Shifting the density of three strictly correlated dipoles on 7 sites of a triangular lattice

A finite lattice model has three dipoles, at most one per site. Along two unit vectors at 60°, the sites are A (2,0), B (3,0), C (1,1), D (2,1), E (3,1), F (0,2), G (1,2):

    A B
   C D E
  F G

The dipolar pair energy 400/r³ is rounded to w = 400, 77, 50, 22 at squared distances r² = 1, 3, 4, 7. For 0 ≤ x ≤ 0.9 the mean occupations are ρ = A 0.5, B 0.7, C 0.9 − x, D 0.5, E x, F 0.2, G 0.2. A plan is a mixture of configurations (lists of occupied sites) with these means, and V(x) is the least mean repulsion of any plan.

The pair energies are
    B   C   D   E   F   G
A 400 400 400  77  50  77
B      77 400 400  22  50
C         400  50 400 400
D             400  77 400
E                  22  77
F                     400

Lower bounds. For a potential u on the sites, let c be the least of repulsion minus summed u over the 35 configurations. Averaging over a plan gives V(x) ≥ c + Σ u_i ρ_i(x), a line of slope u_E − u_C. Each u below is optimal at the stated x, and a configuration that attains c is in brackets.
1. At x = 0, u = (673, 350, 968, 673, 0, 295, 323) has c = 877 − 1991 = −1114 (ABC) and Σuρ = 1912.8 − 968x, so V ≥ 798.8 − 968x.
2. At x = 0.9, u = (433, 756, 83, 756, 701, 0, 83) has c = 877 − 1890 = −1013 (ABE) and Σuρ = 1215 + 618x, so V ≥ 202 + 618x.
3. Lines 1 and 2 cross at x ≈ 0.38, where u = (674, 674, 378, 728, 378, 0, 82) has c = 527 − 1430 = −903 (ABG) and Σuρ = 1529.4, so V ≥ 626.4.
4. Lines 1 and 3 cross at x ≈ 0.18, where u = (405, 350, 405, 405, 0, 0, 55) has c = 877 − 1160 = −283 (ABC) and Σuρ = 1025.5 − 405x, so V ≥ 742.5 − 405x.
5. Lines 2 and 3 cross at x ≈ 0.69, where u = (674, 970, 324, 970, 674, 0, 324) has c = 877 − 2318 = −1441 (ABE) and Σuρ = 1857.4 + 350x, so V ≥ 416.4 + 350x.
6. Lines 3 and 4 cross at x ≈ 0.29, where u = (378, 350, 378, 405, 27, 0, 55) has c = 472 − 728 = −256 (ABF) and Σuρ = 987.7 − 351x, so V ≥ 731.7 − 351x.

Upper bounds. At both ends, and wherever the highest line changes, a plan attains it:
x = 0: 0.2 ABC + 0.2 ACD + 0.2 BCD + 0.2 BCG + 0.1 ADF + 0.1 BCF costs 0.2·877 + 0.2·1200 + 0.2·877 + 0.2·527 + 0.1·527 + 0.1·499 = 798.8.
Lines 1 and 4, x = 56.3/563 = 0.1: 0.3 BCD + 0.2 ABC + 0.2 ADF + 0.2 BCG + 0.1 ACE costs 0.3·877 + 0.2·877 + 0.2·527 + 0.2·527 + 0.1·527 = 702.
Lines 4 and 6, x = 10.8/54 = 0.2: 0.4 BCD + 0.2 ACE + 0.1 ABF + 0.1 ABG + 0.1 ADF + 0.1 BCG costs 0.4·877 + 0.2·527 + 0.1·472 + 0.1·527 + 0.1·527 + 0.1·527 = 661.5.
Lines 6 and 3, x = 105.3/351 = 0.3: 0.5 BCD + 0.2 ABG + 0.2 AEF + 0.1 ACE costs 0.5·877 + 0.2·527 + 0.2·149 + 0.1·527 = 626.4.
Lines 3 and 5, x = 210/350 = 0.6: 0.3 ADE + 0.3 BCE + 0.2 ABG + 0.2 BDF costs 0.3·877 + 0.3·527 + 0.2·527 + 0.2·499 = 626.4.
Lines 5 and 2, x = 214.4/268 = 0.8: 0.3 ADE + 0.2 ABE + 0.2 BDF + 0.2 BEG + 0.1 BCE costs 0.3·877 + 0.2·877 + 0.2·499 + 0.2·527 + 0.1·527 = 696.4.
x = 0.9: 0.3 ADE + 0.2 ABE + 0.2 BEG + 0.1 BDE + 0.1 BDF + 0.1 BEF costs 0.3·877 + 0.2·877 + 0.2·527 + 0.1·1200 + 0.1·499 + 0.1·444 = 758.2.
Mixing neighbouring plans attains it in between, so V is exact throughout. Its greatest sag below its end-to-end chord is 158.87, and relative to that the largest gap was 121% with 2 lines, 28% with 3, 19% with 4 and 2.9% with 5.

At a kink two potentials are optimal, so their difference stops a combination of counts n from fluctuating:
x | slope | in every optimal plan
0.1 | −968 → −405 | 268n(BE) − 27n(F) − 295n(C) = −27, and also n(CF) = 1
0.2 | −405 → −351 | n(E) − n(AC) = −1
0.3 | −351 → 0 | 351n(E) + 324n(B) + 323n(D) + 296n(A) + 27n(G) = 647, and also n(BE) = 1
0.6 | 0 → 350 | 148n(BE) + 121n(DG) − 27n(C) = 269, and also n(ACF) = 1
0.8 | 350 → 618 | 268n(E) + 241n(F) + 27n(BD) = 295, and also n(EF) = 1
For any bias b between −968 and −405, V(x) − bx is least at x = 0.1.